Three-index conditions on a few orbitals: the H₆⁻ ladder at 3 Å, (7e, 6o)

The 6 protons form a 2 × 3 square grid, numbered row by row, with the spacing 3 Å. H is the Coulomb Hamiltonian of 7 electrons in all 6 orbitals of STO-6G, taken as natural orbitals of the lowest ²B₁u. This finite model is defined by its integrals in double precision, and its lower bounds say nothing about the continuum.

Orbitals (D2h labels; main atomic weights):
1 (ag): σ; H2/H5 1s 70%, H1/H3/H4/H6 1s 30%
2 (b₂u): σ
3 (b₁u): mixed; H2/H5 1s 54%, H1/H3/H4/H6 1s 46%
4 (b₃g): σ*
5 (b₁u): σ*; H1/H3/H4/H6 1s 54%, H2/H5 1s 46%
6 (ag): mixed; H1/H3/H4/H6 1s 70%, H2/H5 1s 30%

The determinant Φ with occupations |221200⟩ and unpaired spins up lies at −1.9374 hartree. E is H's lowest doublet eigenvalue, in millihartree (mEh) from there, and −E will be called the correlation energy. On which orbitals must T1 and T2′ be imposed to mend the DQG lower bound?

Energy bounds are rounded outwards (lower ones down, upper ones up). The gaps and percentages that follow come from the printed numbers.

⟨H⟩ is linear in the one- and two-electron density matrices (the moments), so its minimum under conditions that every state obeys is a lower bound, here certified in interval arithmetic. The minimizing moments are called the optimum. With annihilators a, occupations n = a†a and their total N, ⟨B†B⟩ ≥ 0 for any linear combination B of monomials aa (D), a†a† (Q) or a†a (G). For aaa (T1) or a†aa (T2), the three-electron terms cancel in ⟨B†B + BB†⟩ ≥ 0. T2′ is ⟨B†B + CC†⟩ ≥ 0, where C is of type a†aa and B adds single annihilators to it. With S_z = S = 1/2, the sum rules are ⟨X(N↑ − 4)⟩ = ⟨X(N↓ − 3)⟩ = ⟨XS₊⟩ = 0 for X = 1 or a†a.

Full CI (54 ²B₁u functions) gives a state Ψ with the leading weights |221200⟩ 0.162, |211111⟩ 0.130, |222010⟩ 0.113, |221020⟩ 0.081, |220210⟩ 0.074, |212101⟩ 0.061 and occupations 1.783, 1.399, 1.092, 1.029, 0.895, 0.801. With such a weight, Φ may lie well above the Hartree–Fock determinant, which would make relative gaps look smaller. Another doublet lies only about 1.5 mEh higher, so an optimum may resemble a mixture of states more than Ψ. Ψ proves E ≤ −616.61 and is numerically exact, so a lower bound's gap to that is its own slack. DQG gives E ≥ −648.2 in 0.2 s, a gap of 31.59 mEh, or 5.1% of the correlation energy.

Restricted to k orbitals, T1 and T2′ are matrices with one row for each operator, or C(2k,3) + 2k C(2k,2) + 2k rows. The DQG optimum, with (uncertified) occupations 1.624, 1.442, 1.278, 0.921, 0.696, 1.039, violates them by over 10⁻⁵ on 0 of the 15 pairs, 12 of the 20 triples and 15 of the 15 quadruples of orbitals. An eigenvalue is the least value of a condition's mean square over B with coefficients of norm 1. Each line below adds the conditions on one of the most violated sets to DQG, or on all sets of a size at once, as separate matrices.
orbitals | rows | lowest eigenvalue | E ≥ | DQG gap closed
{2,3,5} | 116 | −0.068 | −648.1 | 0.3%
{3,4,5} | 116 | −0.061 | −648.2 | 0%
{3,4,6} | 116 | −0.049 | −648.1 | 0.3%
{2,3,4,6} | 288 | −0.11 | −647.8 | 1.3%
{3,4,5,6} | 288 | −0.097 | −647.9 | 0.9%
{2,3,4,5} | 288 | −0.077 | −648.0 | 0.6%
{1,2,3,5} | 288 | −0.076 | −648.0 | 0.6%
all pairs | 480 | – | −648.2 | 0%
all triples | 2320 | – | −648.0 | 0.6%
all quadruples | 4320 | – | −647.0 | 3.8%

Now grow the best of those quadruples, 2 [σ], 3 [mixed], 4 [σ*] and 6 [mixed], by adding each time the orbital that exposes the lowest eigenvalue. The DQG optimum violates T1 on the set. Take B₁ = a₄↓a₄↑a₃↓, B₂ = a₆↑a₄↓a₂↓ and B₃ = a₆↓a₆↑a₃↓ (braces are anticommutators).
rounded mean of | Ψ | DQG
{B₁†, B₁} = n₃↓n₄↑n₄↓ + (1−n₃↓)(1−n₄↑)(1−n₄↓) = 1 − n₃↓ − n₄↑ − n₄↓ + n₃↓n₄↑ + n₃↓n₄↓ + n₄↑n₄↓ | 0.183 | 0.342
{B₂†, B₂} = n₂↓n₄↓n₆↑ + (1−n₂↓)(1−n₄↓)(1−n₆↑) | 0.092 | 0.172
{B₃†, B₃} = n₃↓n₆↑n₆↓ + (1−n₃↓)(1−n₆↑)(1−n₆↓) | 0.388 | 0.144
{B₁†, B₂} = −[n₄↓ + (1−n₄↓)]a†₃↓a†₄↑a₆↑a₂↓ = −a†₃↓a†₄↑a₆↑a₂↓ | 0.004 | −0.092
{B₁†, B₃} = [n₃↓ + (1−n₃↓)]a†₄↑a†₄↓a₆↓a₆↑ = a†₄↑a†₄↓a₆↓a₆↑ | −0.040 | −0.185
{B₂†, B₃} = −[n₆↑ + (1−n₆↑)]a†₂↓a†₄↓a₆↓a₃↓ = −a†₂↓a†₄↓a₆↓a₃↓ | −0.068 | −0.115
For B = B₁ + B₂ + B₃, the last column gives ⟨B†B + BB†⟩ = 0.342 + 0.172 + 0.144 − 2×0.092 − 2×0.185 − 2×0.115 = −0.126, against 0.455 in Ψ.
The DQG optimum violates T2′ on the set. Take B₁ = a†₆↓a₄↓a₃↓, B₂ = a†₃↑a₆↑a₄↓ and B₃ = a†₄↑a₆↑a₃↓.
rounded mean of | Ψ | DQG
{B₁†, B₁} = n₃↓n₄↓(1−n₆↓) + (1−n₃↓)(1−n₄↓)n₆↓ = n₆↓ + n₃↓n₄↓ − n₃↓n₆↓ − n₄↓n₆↓ | 0.202 | 0.336
{B₂†, B₂} = (1−n₃↑)n₄↓n₆↑ + n₃↑(1−n₄↓)(1−n₆↑) | 0.361 | 0.221
{B₃†, B₃} = n₃↓(1−n₄↑)n₆↑ + (1−n₃↓)n₄↑(1−n₆↑) | 0.437 | 0.140
{B₁†, B₂} = −[n₄↓ + (1−n₄↓)]a†₃↑a†₃↓a₆↓a₆↑ = −a†₃↑a†₃↓a₆↓a₆↑ | 0.012 | 0.093
{B₁†, B₃} = [n₃↓ + (1−n₃↓)]a†₄↑a†₄↓a₆↓a₆↑ = a†₄↑a†₄↓a₆↓a₆↑ | −0.040 | −0.185
{B₂†, B₃} = −[n₆↑ + (1−n₆↑)]a†₄↑a†₄↓a₃↓a₃↑ = −a†₄↑a†₄↓a₃↓a₃↑ | 0.151 | 0.099
For B = B₁ − B₂ + 2B₃, the last column gives ⟨B†B + BB†⟩ = 0.336 + 0.221 + 4×0.140 − 2×0.093 − 4×0.185 − 4×0.099 = −0.205, against 1.523 in Ψ. With 288 rows on {2,3,4,6} (0.4 s), E ≥ −647.8: 1.3% of the DQG gap is closed.

Adding orbital 1 or 5 would expose an eigenvalue of −0.084 or −0.11, so 5 [σ*] is next. The previous optimum violates T1 on the enlarged set. Take B₁ = a₆↓a₅↓a₃↓, B₂ = a₅↓a₄↓a₂↓ and B₃ = a₄↓a₃↓a₂↓.
rounded mean of | Ψ | optimum
{B₁†, B₁} = n₃↓n₅↓n₆↓ + (1−n₃↓)(1−n₅↓)(1−n₆↓) = 1 − n₃↓ − n₅↓ − n₆↓ + n₃↓n₅↓ + n₃↓n₆↓ + n₅↓n₆↓ | 0.269 | 0.105
{B₂†, B₂} = n₂↓n₄↓n₅↓ + (1−n₂↓)(1−n₄↓)(1−n₅↓) | 0.071 | 0.074
{B₃†, B₃} = n₂↓n₃↓n₄↓ + (1−n₂↓)(1−n₃↓)(1−n₄↓) | 0.074 | 0.055
{B₁†, B₂} = −[n₅↓ + (1−n₅↓)]a†₃↓a†₆↓a₄↓a₂↓ = −a†₃↓a†₆↓a₄↓a₂↓ | −0.068 | −0.063
{B₁†, B₃} = −[n₃↓ + (1−n₃↓)]a†₅↓a†₆↓a₄↓a₂↓ = −a†₅↓a†₆↓a₄↓a₂↓ | −0.062 | 0.046
{B₂†, B₃} = −[n₂↓n₄↓ − (1−n₂↓)(1−n₄↓)]a†₅↓a₃↓ = (1 − n₂↓ − n₄↓)a†₅↓a₃↓ | 0.070 | 0.066
For B = B₁ + B₂ − B₃, the last column gives ⟨B†B + BB†⟩ = 0.105 + 0.074 + 0.055 − 2×0.063 − 2×0.046 − 2×0.066 = −0.116, against 0.262 in Ψ.
The previous optimum violates T2′ on the enlarged set. Take B₁ = a†₃↑a₆↓a₂↓, B₂ = a†₆↑a₆↓a₄↓, B₃ = a†₅↑a₆↓a₂↓ and B₄ = a†₂↑a₆↓a₃↓.
rounded mean of | Ψ | optimum
{B₁†, B₁} = n₂↓(1−n₃↑)n₆↓ + (1−n₂↓)n₃↑(1−n₆↓) = n₃↑ − n₂↓n₃↑ + n₂↓n₆↓ − n₃↑n₆↓ | 0.089 | 0.324
{B₂†, B₂} = n₄↓(1−n₆↑)n₆↓ + (1−n₄↓)n₆↑(1−n₆↓) | 0.098 | 0.197
{B₃†, B₃} = n₂↓(1−n₅↑)n₆↓ + (1−n₂↓)n₅↑(1−n₆↓) | 0.051 | 0.184
{B₄†, B₄} = (1−n₂↑)n₃↓n₆↓ + n₂↑(1−n₃↓)(1−n₆↓) | 0.454 | 0.181
{B₁†, B₂} = [n₆↓ + (1−n₆↓)]a†₂↓a†₆↑a₄↓a₃↑ = a†₂↓a†₆↑a₄↓a₃↑ | 0.000 | −0.017
{B₁†, B₃} = −[n₂↓n₆↓ − (1−n₂↓)(1−n₆↓)]a†₅↑a₃↑ = (1 − n₂↓ − n₆↓)a†₅↑a₃↑ | −0.037 | 0.101
{B₁†, B₄} = −[n₆↓ + (1−n₆↓)]a†₂↑a†₂↓a₃↓a₃↑ = −a†₂↑a†₂↓a₃↓a₃↑ | 0.001 | −0.084
{B₂†, B₃} = −[n₆↓ + (1−n₆↓)]a†₄↓a†₅↑a₆↑a₂↓ = −a†₄↓a†₅↑a₆↑a₂↓ | −0.018 | −0.136
{B₂†, B₄} = [n₆↓ + (1−n₆↓)]a†₂↑a†₄↓a₆↑a₃↓ = a†₂↑a†₄↓a₆↑a₃↓ | −0.089 | 0.001
{B₃†, B₄} = [n₆↓ + (1−n₆↓)]a†₂↑a†₂↓a₅↑a₃↓ = a†₂↑a†₂↓a₅↑a₃↓ | 0.023 | 0.113
For B = B₁ − 2B₂ − 3B₃ + 2B₄, the last column gives ⟨B†B + BB†⟩ = 0.324 + 4×0.197 + 9×0.184 + 4×0.181 + 4×0.017 − 6×0.101 − 4×0.084 − 12×0.136 − 8×0.001 − 12×0.113 = −0.378, against 3.202 in Ψ. With 580 rows on {2,3,4,5,6} (0.8 s), E ≥ −645.5: 8.5% of the DQG gap is closed.

Orbital 1 [σ] comes last. The previous optimum violates T1 on the enlarged set. Take B₁ = a₅↓a₄↓a₂↓ and B₂ = a₅↓a₃↓a₁↓.
rounded mean of | Ψ | optimum
{B₁†, B₁} = n₂↓n₄↓n₅↓ + (1−n₂↓)(1−n₄↓)(1−n₅↓) = 1 − n₂↓ − n₄↓ − n₅↓ + n₂↓n₄↓ + n₂↓n₅↓ + n₄↓n₅↓ | 0.071 | 0.115
{B₂†, B₂} = n₁↓n₃↓n₅↓ + (1−n₁↓)(1−n₃↓)(1−n₅↓) | 0.026 | 0.090
{B₁†, B₂} = [n₅↓ + (1−n₅↓)]a†₂↓a†₄↓a₃↓a₁↓ = a†₂↓a†₄↓a₃↓a₁↓ | −0.006 | −0.119
In the last column the cross term's size exceeds the Cauchy–Schwarz limit √(0.115×0.090) = 0.102. For B = B₁ + B₂, ⟨B†B + BB†⟩ = 0.115 + 0.090 − 2×0.119 = −0.033, against 0.085 in Ψ.
The previous optimum violates T2′ on the enlarged set. Take B₁ = a†₁↑a₆↓a₅↓, B₂ = a†₁↑a₄↓a₂↓ and B₃ = a†₁↑a₃↓a₁↓.
rounded mean of | Ψ | optimum
{B₁†, B₁} = (1−n₁↑)n₅↓n₆↓ + n₁↑(1−n₅↓)(1−n₆↓) = n₁↑ − n₁↑n₅↓ − n₁↑n₆↓ + n₅↓n₆↓ | 0.461 | 0.435
{B₂†, B₂} = (1−n₁↑)n₂↓n₄↓ + n₁↑(1−n₂↓)(1−n₄↓) | 0.153 | 0.137
{B₃†, B₃} = (1−n₁↑)n₁↓n₃↓ + n₁↑(1−n₁↓)(1−n₃↓) | 0.034 | 0.101
{B₁†, B₂} = [(1−n₁↑) + n₁↑]a†₅↓a†₆↓a₄↓a₂↓ = a†₅↓a†₆↓a₄↓a₂↓ | 0.062 | −0.022
{B₁†, B₃} = [(1−n₁↑) + n₁↑]a†₅↓a†₆↓a₃↓a₁↓ = a†₅↓a†₆↓a₃↓a₁↓ | 0.019 | −0.086
{B₂†, B₃} = [(1−n₁↑) + n₁↑]a†₂↓a†₄↓a₃↓a₁↓ = a†₂↓a†₄↓a₃↓a₁↓ | −0.006 | −0.119
For B = B₁ + 2B₂ + 3B₃, the last column gives ⟨B†B + BB†⟩ = 0.435 + 4×0.137 + 9×0.101 − 4×0.022 − 6×0.086 − 12×0.119 = −0.140, against 1.669 in Ψ. With 1,024 rows on {1,2,3,4,5,6} (1.7 s), E ≥ −630.47: 56% of the DQG gap is closed, and 13.86 mEh (2.2% of the correlation energy) is left.

Leaving one orbital out loses part of the full gain, from DQG to T1 and T2′ on all orbitals:
orbital | occupation in Ψ | E ≥ | share of the full gain lost
1 [σ] | 1.783 | −645.5 | 85%
2 [σ] | 1.399 | −646.8 | 92%
3 [mixed] | 1.092 | −647.2 | 94%
4 [σ*] | 1.029 | −647.0 | 93%
5 [σ*] | 0.895 | −647.3 | 95%
6 [mixed] | 0.801 | −647.3 | 95%